²⁷Na in Elliott's model with Majorana exchange and pairing: Casimir bounds

²⁷Na is modelled as three protons and eight neutrons in the sd shell, a finite basis of six oscillator orbitals, outside ¹⁶O. In MeV,
H = −0.02 Q·Q − M − 0.2 P,
where Q = Σ √(16π/5) r²Y₂ is Elliott's quadrupole operator within the shell (oscillator length 1), M sums the exchange of positions over all pairs, and P is isovector pairing, which has the eigenvalue 6 on one fully coherent L = S = 0 pair. Bound the ground-state energy E.

After allowing for any numerical error, bounds are rounded outwards (lower ones down, upper ones up). Gaps come from the printed numbers.

E is at least the sum of the terms' separate minima, which group theory bounds. Q·Q = 4C − 3L(L + 1) ≤ 4C, with the SU(3) Casimir C = λ² + μ² + λμ + 3λ + 3μ. The orbital symmetry is a Young diagram of 11 boxes, with at most four columns (for the four spin–isospin states), the first two holding at least 8. Its greatest C comes from giving its rows to orbitals (n_z, n_x, n_y) in an extreme order, with λ = Σ(n_z − n_x) and μ = Σ(n_x − n_y). For [4 3 2 2],
4·(2,0,0) + 3·(1,1,0) + 2·(1,0,1) + 2·(0,2,0) = (13, 7, 2), so (λ, μ) = (6, 5) and C = 124.
M is fixed by the diagram, as pairs in a row minus pairs in a column: 11 − 13 = −2.
The best eight of the twelve diagrams are:
diagram | quanta | (λ, μ) | C | M | −0.08 C − M
[4 3 2 2] | (13, 7, 2) | (6, 5) | 124 | −2 | −7.92
[4 3 2 1 1] | 4·(2,0,0) + 3·(1,1,0) + 2·(1,0,1) + (0,2,0) + (0,1,1) = (13, 6, 3) | (7, 3) | 109 | −4 | −4.72
[3 3 3 2] | 3·(2,0,0) + 3·(1,1,0) + 3·(0,2,0) + 2·(1,0,1) = (11, 9, 2) | (2, 7) | 94 | −5 | −2.52
[4 2 2 2 1] | 4·(2,0,0) + 2·(1,1,0) + 2·(1,0,1) + 2·(0,2,0) + (0,1,1) = (12, 7, 3) | (5, 4) | 88 | −7 | −0.04
[3 3 3 1 1] | 3·(2,0,0) + 3·(1,1,0) + 3·(0,2,0) + (1,0,1) + (0,1,1) = (10, 10, 2) | (0, 8) | 88 | −7 | −0.04
[4 3 1 1 1 1] | 4·(2,0,0) + 3·(1,1,0) + (1,0,1) + (0,2,0) + (0,1,1) + (0,0,2) = (12, 6, 4) | (6, 2) | 76 | −8 | 1.92
[3 3 2 2 1] | 3·(2,0,0) + 3·(1,1,0) + 2·(1,0,1) + 2·(0,2,0) + (0,1,1) = (11, 8, 3) | (3, 5) | 73 | −9 | 3.16
[4 2 2 1 1 1] | 4·(2,0,0) + 2·(1,1,0) + 2·(1,0,1) + (0,2,0) + (0,1,1) + (0,0,2) = (12, 5, 5) | (7, 0) | 70 | −10 | 4.4

The SO(5) quasi-spin Casimir gives P = (11 − v)(19 − v)/8 + [t(t + 1) − T(T + 1)]/2, when v nucleons of isospin t are unpaired. For T ≥ 5/2, its greatest values are 37/2 at (v, t, T) = (1, 1/2, 5/2), 15 at (1, 1/2, 7/2), 27/2 at (3, 3/2, 5/2), 12 at (3, 1/2, 5/2) and 21/2 at (1, 1/2, 9/2). Together, E ≥ −7.92 − 0.2·(37/2) = −11.62 MeV.

The density-matrix conditions DQG (⟨O†O⟩ ≥ 0 for O quadratic in the nucleon operators) and T1, T2 (⟨O†O + OO†⟩ ≥ 0 for cubic O), averaged over isospin with ⟨T²⟩ ≥ 35/4, treat the terms together. The caps Q·Q ≤ 496, M ≤ −2 and P ≤ 37/2 can be added to them. Gaps to the best upper bound are shares of the quadrupole energy's cap, 9.92 MeV, and the relaxations' means are uncertified.
method | bound | gap | ⟨Q·Q⟩ | ⟨M⟩ | ⟨P⟩ | time
separate minima | ≥ −11.62 | 21% | – | – | – | –
DQG | ≥ −23.98 | 145% | 862.26 | 2.48 | 21.26 | 70 ms
DQG, caps | ≥ −11.62 | 21% | 496.00 | −2.00 | 18.50 | 70 ms
DQG, T1, T2 | ≥ −14.53 | 50% | 558.43 | 0.52 | 14.17 | 0.7 s
DQG, T1, T2, caps | ≥ −11.62 | 21% | 496.00 | −2.00 | 18.50 | 0.7 s
Hartree–Fock | ≤ −7.93 | – | 431.99 | −2.01 | 6.50 | 0.1 s
diagonalization | ≤ −9.55 | – | 457.58 | −2.02 | 12.11 | 1 s

The DQG optimum exceeds Q·Q's cap by 366.26, M's cap by 4.48 and P's cap by 2.76. Adding one cap alone raises its bound to −16.78 for Q·Q, −18.49 for M and −23.53 for P. With T1 and T2, the optimum exceeds Q·Q's cap by 62.43 and M's cap by 2.52. Bounding only the mean of T² admits states of lower isospin, for which these caps needn't hold. In the best trial state, the terms fall short of their caps by 0.02·(496 − 457.58) ≈ 0.77 MeV (Q·Q), 1·(−2 − (−2.02)) ≈ 0.02 MeV (M) and 0.2·(18.5 − 12.11) ≈ 1.28 MeV (P). In all, −11.62 ≤ E ≤ −9.55 MeV. Any other diagram raises the separate minima by at least 3.2, and E is at most 2.07 above them, so the ground state has weight at least 1 − 2.07/3.2 ≥ 0.35 in [4 3 2 2].